Bounds on the addition energy of a seven-site cluster with 11 bonds in the Hubbard model

The seven sites have one orbital each, and the 11 bonds are 1–2–3–4–5–6, 1–3, 1–5, 1–7, 2–5, 2–7 and 3–7. The Hamiltonian is H = −t Σ hᵢⱼ + U Σ nᵢ↑nᵢ↓, where hᵢⱼ = Σσ (c†ᵢσ cⱼσ + h.c.) hops along a bond. Here t = 1 and U = 4, so energies are in units of t.

E(N) is the lowest energy of this finite lattice model with N electrons and any spin. We bound Δ = E(6) + E(4) − 2E(5).

Bounds are rounded outwards (lower ones down, upper ones up). Differences and percentages come from the printed numbers.

The one-electron levels are −3.5329, −1.1158, −0.3749, 0.4770, 1, 1.2183 and 2.3283, so five free electrons leave an open shell, with one in the orbital at −0.3749. Site by site, the frontier orbital is (0.23, 0.23, −0.41, −0.76, 0.13, 0.34, 0.14) at −0.3749.

energy | N = 4 | N = 5 | N = 6 | second difference
free electrons | −9.2974 | −9.6723 | −10.0472 | 0.0000
least interaction energy | 0 | 0 | 0 | 0
best determinant found (upper bounds) | −7.266 | −6.764 | −5.336 | 0.926
Lanczos vector (upper bounds) | −7.759 | −7.436 | −6.143 | 0.970

The Lanczos vectors have spins 0, 1/2 and 0. To prove Δ > 0, lower bounds on E(4) and E(6) must add up to more than 2×(−7.436) = −14.872. For each N we minimize ⟨H⟩ over moments for which ⟨A†B⟩ is a positive semidefinite matrix and ⟨A†(Σnᵢ − N)⟩ = 0, averaging over the symmetry (1↔2), and verify the dual solution in interval arithmetic. For N = 5 every multiplet has a member with total Sᶻ = ½, so that is fixed too. Rung 0 draws A and B from 1, cᵢσ, nᵢ, nᵢ↑nᵢ↓, cᵢ↑cᵢ↓ and the spins Sᵢ, and each later rung adds a family, all together with adjoints, spin-rotated images and i ↔ j.

rung | added | most moments | seconds | E(4) ≥ | E(5) ≥ | E(6) ≥ | Δ ≥ | Δ ≤
0 | – | 223 | 0.1 | −9.298 | −9.673 | −9.729 | −4.155 | 5.444
1 | nᵢ↓cᵢ↑ on the 7 sites | 317 | 0.2 | −8.249 | −7.937 | −7.056 | −0.433 | 1.972
2 | Sᶻᵢcⱼ↑ + S⁻ᵢcⱼ↓ on the 11 bonds | 822 | 0.8 | −7.877 | −7.584 | −6.449 | 0.546 | 1.266
3 | Sᶻᵢcₖ↑ + S⁻ᵢcₖ↓ on the 8 pairs i, k two bonds apart | 1468 | 3.1 | −7.809 | −7.525 | −6.314 | 0.749 | 1.148
4 | c†ⱼ↓cᵢ↑cᵢ↓ on the 11 bonds | 2354 | 10 | −7.803 | −7.508 | −6.293 | 0.776 | 1.114
5 | c†ᵢσ cⱼσ′ and cᵢσ cⱼσ′ on the 11 bonds | 2697 | 10 | −7.791 | −7.487 | −6.270 | 0.811 | 1.072
6 | nᵢcⱼ↑ on the 11 bonds | 3713 | 29 | −7.777 | −7.467 | −6.234 | 0.861 | 1.032

Rung 2 is the first to prove Δ > 0. By the last, five electrons are favoured over both 4 and 6 for every chemical potential between −7.436 + 7.777 = 0.341 and −6.234 + 7.436 = 1.202. The last brackets on the three energies are 0.018, 0.031 and 0.091 wide, which makes that on Δ 0.171 wide, or 18% of the trial states' |Δ|.

Rung 5 gives these bounds when it is told less about the sector.

rung 5 with | E(4) ≥ | E(5) ≥ | E(6) ≥ | Δ ≥ | Δ ≤
no condition on Sᶻ | −7.791 | −7.506 | −6.270 | 0.811 | 1.110
only ⟨Σnᵢ⟩ = N | −7.794 | −7.508 | −6.271 | 0.807 | 1.114

These are some of the last rung's uncertified moments, with the symmetry-averaged trial states' in brackets.

moment | N = 4 | N = 5 | N = 6
⟨n₁⟩ | 0.497 (0.497) | 0.555 (0.556) | 0.666 (0.649)
⟨n₃⟩ | 0.480 (0.473) | 0.644 (0.639) | 0.971 (1.018)
⟨n₄⟩ | 0.657 (0.654) | 0.853 (0.858) | 1.022 (1.074)
⟨n₅⟩ | 0.682 (0.685) | 0.890 (0.895) | 0.930 (0.928)
⟨n₆⟩ | 0.626 (0.636) | 0.882 (0.883) | 0.953 (0.944)
⟨n₇⟩ | 0.559 (0.558) | 0.622 (0.612) | 0.791 (0.738)
Σ⟨nᵢ↑nᵢ↓⟩ | 0.210 (0.217) | 0.328 (0.338) | 0.518 (0.569)

Around other electron numbers, rung 4 gives:

N | E(N) ≥ | E(N) ≤ | Δ ≥ | trial Δ | Δ ≤
2 | −6.551 | −6.550 | – | – | –
3 | −7.406 | −7.395 | 0.436 | 0.481 | 0.503
4 | −7.803 | −7.759 | 0.604 | 0.687 | 0.775
5 | −7.508 | −7.436 | 0.776 | 0.970 | 1.114
6 | −6.293 | −6.143 | 0.232 | 0.503 | 0.803
7 | −4.546 | −4.347 | 0.557 | 0.940 | 1.338
8 | −1.844 | −1.611 | 0.441 | 0.764 | 1.230
9 | 1.765 | 1.889 | – | – | –